Bazley's bounds for two anyons with statistics parameter 3/4 in a trap, with dipolar repulsion

Two anyons in a plane gain the phase exp(iπα), α = 3/4, on exchange, and their wavefunction vanishes at contact. They have H = ½(p₁² + p₂² + r₁² + r₂²) + V in oscillator units, with V = 10/r³ at distance r. E is the lowest level with relative angular momentum α and an unexcited centre of mass.

Bounds are rounded outwards (lower ones down, upper ones up). Gaps and other percentages come from the printed numbers.

Write the state as f(r) times the free r^(3/4) exp(−r²/4). On f, H = 11/4 + K + V, and means ⟨…⟩ have the weight r^(5/2) exp(−r²/2). Here Krᵏ = k rᵏ − k(k + 3/2) rᵏ⁻², so Kr² = −7 + 2r². ⟨Krᵏ⟩ = 0 and ⟨r⟩ = μ = √2 Γ(9/4)/Γ(7/4) ≈ 1.743416 give ⟨r⁻³⟩ = (4/5)μ, ⟨r⁻¹⟩ = (2/5)μ, ⟨r²⟩ = 7/2, ⟨r³⟩ = (9/2)μ, ⟨r⁴⟩ = 77/4, ⟨r⁵⟩ = (117/4)μ and ⟨r⁷⟩ = (1989/8)μ.

K has eigenfunctions f₀ = 1 and f₁ = 1 − (2/7)r², at 0 and 2, and ⟨f₁²⟩ = ⟨1 − (4/7)r² + (4/49)r⁴⟩ = 1 − 2 + 11/7 = 4/7. If P projects on the first n, Schwarz's inequality gives Bazley's V ≥ P(PV⁻¹P)⁻¹P. K plus this smaller operator is an n × n matrix with all other levels untouched, so its levels are lower bounds. V⁻¹ = r³/10 needs
⟨f₀|r³|f₀⟩ = ⟨r³⟩ = (9/2)μ
⟨f₀|r³|f₁⟩ = ⟨r³ − (2/7)r⁵⟩ = (9/2)μ − (117/14)μ = −(27/7)μ
⟨f₁|r³|f₁⟩ = ⟨r³ − (4/7)r⁵ + (4/49)r⁷⟩ = (9/2)μ − (117/7)μ + (1989/98)μ = (396/49)μ.
Normalized, V⁻¹ ≈ [[0.7845, −0.8896], [−0.8896, 2.466]], which is inverted before rounding.
n = 1 gives the level 10/((9/2)μ) ≈ 1.275 < 2, so E − 11/4 ≥ 1.274.
For n = 2, inverting and adding K gives [[2.157, 0.778], [0.778, 2.686]], with lowest eigenvalue 2.4215 − √(0.2645² + 0.778²) ≈ 1.600 < 4, so E − 11/4 ≥ 1.599.

From above, ⟨1/r³ − (2/7)/r⟩ = (4/5)μ − (4/35)μ = (24/35)μ and ⟨1/r³ − (4/7)/r + (4/49)r⟩ = (4/5)μ − (8/35)μ + (4/49)μ = (32/49)μ give the Ritz matrix [[13.947, 15.815], [15.815, 21.925]], with lowest eigenvalue 17.936 − √(3.989² + 15.815²) ≈ 1.626. Here are the bounds on E − 11/4, with gaps relative to V's shift of this level, about 1.61.
n | lower | upper | gap
1 | 1.274 | 13.948 | 787%
2 | 1.599 | 1.627 | 1.7%
4 | 1.612 | 1.624 | 0.75%
8 | 1.6133 | 1.6170 | 0.23%
16 | 1.61431 | 1.61488 | 0.035%
32 | 1.614598 | 1.614631 | 0.0020%
The last step divides the gap by 0.035/0.0020 ≈ 18, and 78% of the rest is the lower bound's, measured from the middle of the final enclosure. Inner projections and Rayleigh–Ritz on 24 powers of r, odd ones included (0.22 s), give 1.6146238083 ≤ E − 11/4 ≤ 1.6146238114. Altogether 4.3646238083 ≤ E ≤ 4.3646238114.